Blume–Emery–Griffiths model on the ABC-stacked triangular lattice, with J₁, J₂, K₁ and D

The infinite ABC-stacked triangular lattice consists of the integer points (x, y, z) with x − y ≡ z mod 3, with metric R² = x² + xy + y² + 4z². Each site has a spin S = 0 or ±1, and H = Σ J SᵢSⱼ + Σ K Sᵢ²Sⱼ² + Σ D Sᵢ², counting each pair once, with couplings labelled by symmetry class.

class | R² | example | pairs per site
1 | 3 | (0,0,0) to (1,1,0) | 3
2 | 5 | (0,0,0) to (1,0,1) | 3

Bound the ground-state energy per site, E₀, for (J₁, J₂, K₁, D) = (3, 2, 2, −2), (3, 1, 1, 1), (5, −3, 4, 1) and (−3, −1, 1, 1).

With spatial averages Q = ⟨S²⟩, C = ⟨SᵢSⱼ⟩ and X = ⟨Sᵢ²Sⱼ²⟩, the energy per site is E = 3J₁C₁ + 3J₂C₂ + 3K₁X₁ + DQ. An inequality that holds in every state of a small cluster can be averaged over all the cluster's symmetry images. That makes it a linear constraint on these moments in any configuration, periodic or not. Below, a, b, c, … are the values on a cluster's sites, in order, and brackets give the classes of their pairs. Each step adds a constraint that the last optimum violates, and minimizes E again. The steps were picked from a wider search, with the final certificate known.

For (3, 2, 2, −2), E = −2Q + 9C₁ + 6C₂ + 6X₁. Term by term, E ≥ −17 at the moments (Q, C₁, C₂, X₁) = (1, −1, −1, 0).
On the pair a (0,0,0), b (1,1,0) [in class 1], ab + a²b² ≥ 0 in all 3² states, so L₁ = C₁ + X₁ ≥ 0. It was −1 at the last optimum; now linear programming gives E ≥ −11 at (1, −1, −1, 1).
On the triangle a (0,0,0), b (1,1,0), c (1,0,1) [ab in class 1; ac, bc in 2], 2c² + ab + 2ac + 2bc + a²b² ≥ 0 in all 3³ states, so L₂ = 2Q + C₁ + 4C₂ + X₁ ≥ 0. It was −2; now E ≥ −8 at (1, −1, −1/2, 1).
On (2,−1,0), (0,0,0), (1,1,0) [all pairs in class 1], 2a² + 2b² + 2c² + 3ab + 3ac + 3bc − a²b² − a²c² − b²c² ≥ 0 in all 3³ states, so L₃ = 2Q + 3C₁ − X₁ ≥ 0. It was −2; now E ≥ −13/2 at (1, −1/2, −1/2, 1/2).
On the sites of L₁, −a² − b² + a²b² ≥ −1 in all 3² states, so L₄ = 1 − 2Q + X₁ ≥ 0. It was −1/2; now E ≥ −13/3 at (2/3, −1/3, −1/3, 1/3).
On the tetrahedron a (2,−1,0), b (0,0,0), c (1,1,0), d (1,0,1), add these lines, whose means follow the arrows:
  −(a² + b² + c²) → −3Q
  ab + ac + bc → 3C₁
  ad + bd + cd → 3C₂
  a²b² + a²c² + b²c² → 3X₁
Over 3⁴ states the least sum is −2, so L₅ = 2 − 3Q + 3C₁ + 3C₂ + 3X₁ ≥ 0. It was −1; now E ≥ −26/9 at (4/9, −2/9, −2/9, 2/9).
On the tetrahedron a (2,−1,0), b (0,0,0), c (1,1,0), d (1,0,1) [ab, ac, bc in 1; ad, bd, cd in 2], a² + b² + c² + 2ab + 2ac + ad + 2bc + bd + cd ≥ 0 in all 3⁴ states, so L₆ = Q + 2C₁ + C₂ ≥ 0. It was −2/9; now E ≥ −23/9 at (4/9, −1/9, −2/9, 1/9).
On the sites of L₅, add:
  2d² → 2Q
  ab + ac + bc → 3C₁
  2(ad + bd + cd) → 6C₂
  a²b² + a²c² + b²c² → 3X₁
Over 3⁴ states the least sum is 0, so L₇ = 2Q + 3C₁ + 6C₂ + 3X₁ ≥ 0. It was −4/9; now E ≥ −5/2 at (1/2, −1/6, −1/6, 1/6).
The certificate is E + 5/2 = (15/8)L₁ + (5/4)L₅ + (3/2)L₆ + (1/8)L₇, in which no term is negative. From above, a search of periodic cells suggests S = −1 at (0,0,0); S = +1 at (1,1,0); otherwise S = 0, with periods (2,0,−1), (2,−2,1), (0,2,1) (4-site cell). Per cell SᵢSⱼ sums to −2 over 12 and −2 over 12 pairs, which matches the optimum, so E₀ = −5/2.
Relative to the ordering energy (a uniformly random configuration’s energy minus this one’s), 4/3 + 5/2 = 23/6, the gap went 378%, 222%, 143%, 104%, 48%, 10%, 1.4%, 0, and dropping one constraint reopens it to 13% (L₁), 13% (L₅), 6.5% (L₆) or 1.4% (L₇). For general couplings the multipliers are (3J₁ − 15J₂ + 21K₁ + 3D)/8 on L₁, (J₁ + J₂ − K₁ − D)/4 on L₅, (3J₁ − 3K₁)/2 on L₆ and (3J₂ + 3K₁ + D − 3J₁)/8 on L₇. Varying K₁ alone, the proof holds for 5/3 ≤ K₁ ≤ 3. Below 5/3 the structure is beaten by S = −1 where y ≡ 0 mod 3; S = +1 for 1; otherwise S = 0 (3-site cell), with moments (2/3, −1/3, 0, 1/3).

For (3, 1, 1, 1), E = Q + 9C₁ + 3C₂ + 3X₁. With L₁ to L₇, E ≥ −4/3 at (2/3, −1/3, 0, 1/3).
The certificate is E + 4/3 = 2L₁ + (1/3)L₃ + (4/3)L₄ + 3L₆. Take S = −1 where y ≡ 0 mod 3; S = +1 for 1; otherwise S = 0 (3-site cell). Per cell SᵢSⱼ sums to −3 over 9 and 0 over 9 pairs, which matches the optimum, so E₀ = −4/3.
Relative to the ordering energy, 2 + 4/3 = 10/3, dropping one constraint reopens the gap to 20% (L₁), 20% (L₃) or 5.0% (L₆). Dropping just L₄ costs nothing. The simpler choice of S = 0 everywhere has moments (0, 0, 0, 0), so the certificate's nonzero term is L₄ = 1, and it lies (4/3)·1 = 4/3 above the lower bound.

For (5, −3, 4, 1), E = Q + 15C₁ − 9C₂ + 12X₁. With L₁ to L₇, E ≥ −28/3 at (2/3, −1/3, 1, 1/3).
On (0,0,0), (1,0,1) [in class 2], the integer N = a−b has ⟨N⟩ = 0 and ⟨N²⟩ = 2Q − 2C₂, so N(N−1) ≥ 0 gives L₈ = Q − C₂ ≥ 0. It was −1/3; now E ≥ −19/3 at (2/3, −1/3, 2/3, 1/3).
On the sites of L₂, (a+b−2c)(a+b−2c−1) ≥ 0 gives L₉ = 3Q + C₁ − 4C₂ ≥ 0. It was −1; now E ≥ −49/12 at (2/3, −1/3, 5/12, 1/3).
On the sites of L₅, add:
  2d² + a² + b² + c² → 5Q
  2(ab + ac + bc) → 6C₁
  −3(ad + bd + cd) → −9C₂
Over 3⁴ states the least sum is 0, so L₁₀ = 5Q + 6C₁ − 9C₂ ≥ 0. It was −29/12; now E ≥ −2 at (1/2, 0, 5/18, 0).
On the sites of L₃, −a² − b² − c² + a²b² + a²c² + b²c² ≥ −1 in all 3³ states, so L₁₁ = 1 − 3Q + 3X₁ ≥ 0. It was −1/2; now E ≥ −5/3 at (2/3, −1/3, 4/27, 1/3).
On the sites of L₆, a² + b² + c² + 2ab + 2ac − ad + 2bc − bd − cd ≥ 0 in all 3⁴ states, so L₁₂ = Q + 2C₁ − C₂ ≥ 0. It was −4/27; now E ≥ −3/2 at (1/2, −1/6, 1/6, 1/6).
The certificate is E + 3/2 = (15/2)L₁ + (7/8)L₁₀ + (3/2)L₁₁ + (9/8)L₁₂. Take S = −1 at (0,0,0); S = +1 at (0,2,1); otherwise S = 0, with periods (1,0,1), (3,−2,−1), (1,2,−1) (4-site cell). Per cell SᵢSⱼ sums to −2 over 12 and 2 over 12 pairs, which matches the optimum, so E₀ = −3/2.
Relative to the ordering energy, 6 + 3/2 = 15/2, the gap went 104%, 64%, 34%, 6.7%, 2.2%, 0, and dropping one constraint reopens it to 11% (L₁), 10% (L₁₀), 6.7% (L₁₁) or 2.2% (L₁₂). As C₁ = −1/6 − (1/2)L₁ − (1/8)L₁₀ + (1/6)L₁₁ + (9/8)L₁₂, any configuration within ε of E₀ has −1/6 − (1/7)ε ≤ C₁ ≤ −1/6 + ε.

For (−3, −1, 1, 1), E = Q − 9C₁ − 3C₂ + 3X₁. With L₁ to L₁₂, E ≥ −29/3 at (1/3, 1, 1/3, 0).
On the sites of L₁, (a−b)(a−b−1) ≥ 0 gives L₁₃ = Q − C₁ ≥ 0. It was −2/3; now E ≥ −8 at (1, 1, 1, 1).
The certificate is E + 8 = 3L₄ + 3L₈ + 4L₁₃ + 5(1 − C₁). Take S = −1 everywhere. Per cell SᵢSⱼ sums to 3 over 3 and 3 over 3 pairs, which matches the optimum, so E₀ = −8.
Relative to the ordering energy, 2 + 8 = 10, the gap went 17%, 0, and dropping one constraint reopens it to 10% (L₄) or 17% (L₁₃). Dropping just L₈ costs nothing. For general couplings the multipliers are 3K₁ on L₄, −3J₂ on L₈, 3J₂ + 6K₁ + D on L₁₃ and −3J₁ − 3J₂ − 6K₁ − D on (1 − C₁). Varying K₁ alone, the proof holds for 1/3 ≤ K₁ ≤ 11/6.

The searches whose results were kept took 0.5 s.